Order of two Bloch levels at Z in an orthorhombic lattice with space group P222

A particle in the infinite continuum has H = −∇² + V, with

V = −0.2 C₁ − 0.1 C₂ − 0.1 C₃ + 0.1 C₄
C₁ = cos y
C₂ = cos z
C₃ = cos x cos y
C₄ = sin x sin y sin z

The coordinates are the phases bᵢ·r of the cell's reciprocal basis, so ∇² = ∂x² + 0.75∂y² + 1.25∂z², with energies in units of ħ²b₁²/2m. Reciprocal vectors G = (h, j, l) have integer entries, and |G|² = h² + 0.75j² + 1.25l².

At Bloch vector k = (0, 0, 1/2), sector A is even under (x, y, z) → (−x, −y, z) and (−x, y, −z). Sector B is even under (−x, −y, z), and odd under (−x, y, −z). Bound their lowest levels, E_A and E_B, and Δ = E_B − E_A.

Bounds are rounded outwards (lower ones down, upper ones up). Percentages and bounds on Δ come from the printed numbers.

Term by term V ≥ −(0.2×1 + 0.1×1 + 0.1×1 + 0.1×1) = −0.5, and subdividing the cell proves V ≥ v = −0.401.

Sector A has symmetrized waves of kinetic energy 0.3125, 1.0625, 1.3125, …, of which twelve are needed.

function | kinetic energy t | mean square
f₁ = cos(z/2) | 0.3125 | 1/2
f₂ = cos y cos(z/2) | 1.0625 | 1/4
f₃ = cos x cos(z/2) | 1.3125 | 1/4
f₄ = cos x cos y cos(z/2) | 2.0625 | 1/8
f₅ = sin x sin y sin(z/2) | 2.0625 | 1/8
f₆ = cos(3z/2) | 2.8125 | 1/2
f₇ = cos 2y cos(z/2) | 3.3125 | 1/4
f₈ = cos y cos(3z/2) | 3.5625 | 1/4
f₉ = cos x cos 2y cos(z/2) | 4.3125 | 1/8
f₁₀ = sin x sin 2y sin(z/2) | 4.3125 | 1/8
f₁₁ = sin x sin y sin(3z/2) | 4.5625 | 1/8
f₁₂ = sin x sin 2y sin(3z/2) | 6.8125 | 1/8

C₁f₁ = f₂
C₂f₁ = (1/2) f₁ + (1/2) f₆
C₃f₁ = f₄
C₄f₁ = (1/2) f₅ + (1/2) f₁₁
Vf₁ = −0.05 f₁ − 0.2 f₂ − 0.1 f₄ + 0.05 f₅ − 0.05 f₆ + 0.05 f₁₁
C₁f₂ = (1/2) f₁ + (1/2) f₇
C₂f₂ = (1/2) f₂ + (1/2) f₈
C₃f₂ = (1/2) f₃ + (1/2) f₉
C₄f₂ = (1/4) f₁₀ + (1/4) f₁₂
Vf₂ = −0.1 f₁ − 0.05 f₂ − 0.05 f₃ − 0.1 f₇ − 0.05 f₈ − 0.05 f₉ + 0.025 f₁₀ + 0.025 f₁₂

So f₁ has energy θ = 0.3125 − 0.05 = 0.2625, and squared couplings (after normalization) w₂ = 0.2²/2 = 0.02, w₄ = 0.1²/4 = 0.0025, w₅ = 0.05²/4 = 0.000625, w₆ = 0.05² = 0.0025 and w₁₁ = 0.05²/4 = 0.000625. Orthogonal to f₁ and f₂, H ≥ t + v ≥ 1.3125 − 0.401 = 0.9115. So E = 0.233 is a lower bound if the Schur complement of H − E on f₁ and f₂ is nonnegative. Each other function lowers that by at most the product of its couplings over t + v − E, which leaves 1/2 × [[a, b], [b, c]], with
a = 0.0295 − 0.003125/1.4285 − 0.0025/2.1785 − 0.000625/3.9285 ≥ 0.026
c = 0.38975 − 0.00125/0.6785 − 0.005/2.6785 − 0.00125/2.9285 − (1/1280)/3.6785 − (1/6400)/6.1785 ≥ 0.38537
b = −0.1
As a > 0 and ac ≥ b², E_A ≥ 0.233. From above, f₁ + u f₂ has energy (0.2625 − 0.2 u + 0.50625 u²)/(1 + 0.5 u²), and u = 0.26 gives E_A ≤ 0.2368.

Sector B starts at t = 0.3125, 1.0625, 1.3125, …, of which twelve are needed.

function | t | mean square
g₁ = sin(z/2) | 0.3125 | 1/2
g₂ = cos y sin(z/2) | 1.0625 | 1/4
g₃ = cos x sin(z/2) | 1.3125 | 1/4
g₄ = sin x sin y cos(z/2) | 2.0625 | 1/8
g₅ = cos x cos y sin(z/2) | 2.0625 | 1/8
g₆ = sin(3z/2) | 2.8125 | 1/2
g₇ = cos 2y sin(z/2) | 3.3125 | 1/4
g₈ = cos y sin(3z/2) | 3.5625 | 1/4
g₉ = sin x sin 2y cos(z/2) | 4.3125 | 1/8
g₁₀ = cos x cos 2y sin(z/2) | 4.3125 | 1/8
g₁₁ = sin x sin y cos(3z/2) | 4.5625 | 1/8
g₁₂ = sin x sin 2y cos(3z/2) | 6.8125 | 1/8

C₁g₁ = g₂
C₂g₁ = −(1/2) g₁ + (1/2) g₆
C₃g₁ = g₅
C₄g₁ = (1/2) g₄ − (1/2) g₁₁
Vg₁ = 0.05 g₁ − 0.2 g₂ + 0.05 g₄ − 0.1 g₅ − 0.05 g₆ − 0.05 g₁₁
C₁g₂ = (1/2) g₁ + (1/2) g₇
C₂g₂ = −(1/2) g₂ + (1/2) g₈
C₃g₂ = (1/2) g₃ + (1/2) g₁₀
C₄g₂ = (1/4) g₉ − (1/4) g₁₂
Vg₂ = −0.1 g₁ + 0.05 g₂ − 0.05 g₃ − 0.1 g₇ − 0.05 g₈ + 0.025 g₉ − 0.05 g₁₀ − 0.025 g₁₂

Here θ = 0.3125 + 0.05 = 0.3625, and w₂ = 0.2²/2 = 0.02, w₄ = 0.05²/4 = 0.000625, w₅ = 0.1²/4 = 0.0025, w₆ = 0.05² = 0.0025 and w₁₁ = 0.05²/4 = 0.000625. Keeping g₁ and g₂, with E = 0.3328 below 1.3125 − 0.401:
a = 0.0297 − 0.003125/1.3287 − 0.0025/2.0787 − 0.000625/3.8287 ≥ 0.02598
c = 0.38985 − 0.00125/0.5787 − 0.005/2.5787 − 0.00125/2.8287 − (1/1280)/3.5787 − (1/6400)/6.0787 ≥ 0.38506
b = −0.1
As a > 0 and ac ≥ b², E_B ≥ 0.3328. From above, g₁ + u g₂ has energy (0.3625 − 0.2 u + 0.55625 u²)/(1 + 0.5 u²), and u = 0.26 gives E_B ≤ 0.3368.

So far 0.096 ≤ Δ ≤ 0.1038, which already puts A lower. Now let P project on a sector's n functions of least kinetic energy, listed above or not. Ritz's upper bound ignores the rest. Schur's lower bound keeps the couplings to them, but lowers V to −0.401 among them. Aronszajn's lowers W = V + 0.401 ≥ 0 to WP(PWP)⁻¹PW, and also bounds the second level, which Temple's inequality needs.

sector | n | Ritz (upper) | Schur | Aronszajn | Temple | (upper − best lower)/splitting | time
A | 1 | 0.263 | 0.214 | 0.219 | 0.209 | 44% | 5 ms
A | 3 | 0.2367 | 0.2329 | 0.2331 | 0.2281 | 3.6% | 6 ms
A | 7 | 0.23384 | 0.23359 | 0.23359 | 0.23269 | 0.25% | 4 ms
A | 16 | 0.2336173 | 0.2336142 | 0.2336142 | 0.2335927 | 0.0031% | 7 ms
A | 36 | 0.23361442 | 0.23361440 | 0.23361440 | 0.23361431 | 2.0×10⁻⁵% | 10 ms
B | 1 | 0.363 | 0.303 | 0.309 | 0.295 | 54% | 5 ms
B | 3 | 0.3367 | 0.3327 | 0.3328 | 0.3281 | 3.9% | 4 ms
B | 7 | 0.33373 | 0.33349 | 0.33350 | 0.33267 | 0.23% | 4 ms
B | 16 | 0.3335239 | 0.3335209 | 0.3335209 | 0.3335010 | 0.0030% | 5 ms
B | 36 | 0.33352113 | 0.33352111 | 0.33352111 | 0.33352102 | 2.0×10⁻⁵% | 8 ms

Hence 0.09990669 ≤ Δ ≤ 0.09990673, and A is lower. Among all the levels at this k (uncertified), E_A is band 1 and E_B is band 2.

First-order perturbation theory gives Δ = 0.1. Second order gives 0.2625 − 0.02/0.75 − 0.003125/1.75 − 0.0025/2.5 − 0.000625/4.25 ≈ 0.232901 for A, which is provably too low, by about 0.71% of |Δ|. For B it gives 0.3625 − 0.02/0.75 − 0.003125/1.75 − 0.0025/2.5 − 0.000625/4.25 ≈ 0.332901, which is provably too low, by about 0.62% of |Δ|.

Against E_A ≈ 0.2336144, at n = 7 the Ritz value, 0.2338318, is 0.0002174 too high and the Schur bound, 0.2335917, is 0.0000227 too low. The omitted part of the state has mean kinetic energy 4.3 and mean potential −0.02 (uncertified), where the bound assumes −0.401. Giving every omitted function the least of their kinetic energies, 3.5625, makes the Schur bound 0.2335264, which multiplies its error by 3.9. Using the floor −0.5 instead makes the Schur bound 0.2335850, which multiplies its error by 1.3.